Free energy of the spin-½ Heisenberg antiferromagnet on the Shastry–Sutherland lattice at T = 3

The infinite Shastry–Sutherland lattice has sites A, B, C and D in each cell (x,y). The bonds are A–B, A–B(−1,0), A–C, A–C(0,−1), A–D(−1,−1), B–C, B–D, B–D(0,−1), C–D, C–D(−1,0) and their translates, where a bare letter means cell 0. Each site has Pauli matrices σ = (X, Y, Z), and H is the sum of σᵢ·σⱼ over bonds. Bound f = −T ln tr e^(−H/T) per site.

Bounds are rounded outwards (lower ones down, upper ones up). Gaps and their scale Δ come from the printed numbers, and Δ is rounded up.

Cover the lattice with copies of a tile of N sites. The product of their Gibbs states gives Nf ≤ −T ln tr e^(−H_tile/T) + ⟨cut bonds⟩ (Gibbs–Bogoliubov). For a lower bound, put bonds related by H's symmetries in one class, and divide each coupling in the tile by the share of its class that the tiles keep. H is then the mean of that tiling's symmetric images, and as f is concave in H, Nf is at least the scaled tile's free energy.

The tile 1 = A, 2 = B, 3 = C, 4 = D has these levels.
total spin 0: −7, −3
total spin 1: −3 (×2), 1
total spin 2: 5
The trace is e^(7/3) + 7e^(1) + 3e^(−1/3) + 5e^(−5/3) ≈ 32.434, and the cut bonds average zero, so f ≤ −2.6094. Scaling 1–2, 1–3, 2–3, 2–4, 3–4 by 2 makes the trace e^(14/3) + 7e^(2) + 3e^(−2/3) + 5e^(−10/3) ≈ 159.78, so f ≥ −3.8054.

These are the bounds from the most compact tiles found, with times that leave out that search.
N | bonds kept | f ≥ | f ≤ | time
4 | 5 of 10 | −3.8054 | −2.6094 | 0.03 s
8 | 12 of 20 | −3.5462 | −2.7277 | 0.05 s
12 | 20 of 30 | −3.4529 | −2.7768 | 4 s

Now order the sites by y, then x, then letter. Give each a shield, a few earlier sites, and let h be its bonds to earlier sites. By strong subadditivity, f is at least the mean over sites of ⟨h⟩ − T[S(site and shield) − S(shield)]. Each term alone is at least −T ln λmax(R), where R is e^(−h/T) traced over the site.
A has the earlier neighbours B(−1,0), C(0,−1), D(−1,−1), and R has eigenvalues 2.434 (×4), 4.431 (×4). Its shield then grows by D(−1,0), D(0,−1), C(1,−1).
B has the earlier neighbours A, D(0,−1), and R has eigenvalues 2.000, 3.214 (×3). Its shield then grows by D(−1,0), C(1,−1), D(1,−1), C(2,−1).
C has the earlier neighbours B, A, D(−1,0), and R has eigenvalues 2.434 (×4), 4.431 (×4). Its shield then grows by D(1,−1), D(−2,0), C(1,−1).
D has the earlier neighbours C, B, and R has eigenvalues 2.000, 3.214 (×3). Its shield then grows by D(1,−1), D(−1,0), C(1,−1), D(0,−1).
So −(3/4) ln(4.431 × 3.214 × 4.431 × 3.214) gives f ≥ −3.99. The Markov entropy decomposition instead minimizes that mean over density matrices that agree wherever their images under H's symmetries overlap, with shields grown to k sites. Its gap to the best tiling's f ≤ −2.7768 is given relative to Δ = 1.06, the most that the best lower bound lets f lie below −T ln 2.
k | unknown averages | f ≥ | gap/Δ | time
2 | 12 | −3.2744 | 47% | 0.3 s
3 | 23 | −3.2523 | 45% | 0.3 s
4 | 83 | −3.1595 | 36% | 0.7 s
5 | 319 | −3.1397 | 34% | 4 s
6 | 1298 | −3.1332 | 34% | 28 s

These are some uncertified averages in the density matrices that attain those bounds, with a dash where none of them holds the sites.
average | k = 2 | k = 3 | k = 6
⟨XX⟩ on A, B | −0.328 | −0.323 | −0.281
⟨XX⟩ on A, D(−1,−1) | −0.067 | −0.073 | −0.112
⟨ZZ⟩ on B(−1,0), C(0,−1) | 0.333 | 0.333 | 0.122
⟨ZZ⟩ on B, D(−1,0) | −0.054 | −0.072 | 0.016
⟨ZZ⟩ on A, D(0,−1) | 0.294 | 0.252 | 0.098
⟨ZZ⟩ on D(0,−1), D(−1,0) | – | 0.046 | 0.005
⟨ZZ⟩ on C, D(1,−1) | – | −0.060 | 0.009
⟨ZZ⟩ on B, D(1,−1) | – | −0.060 | −0.043

With translations as the only lattice symmetry, k = 4 gives −3.1924. For comparison, the high-temperature series −T ln 2 − (15/4)T⁻¹ + (1/2)T⁻² + (85/8)T⁻³ is no bound. It is set beside the bounds on f here.
T | k = 4 ≥ | tiles ≤ | series
12 | −8.625 | −8.522 | −8.621
6 | −4.754 | −4.552 | −4.721
3 | −3.160 | −2.776 | −2.880
3/2 | −2.772 | −2.116 | −0.169
3/4 | −2.797 | −1.956 | 20.554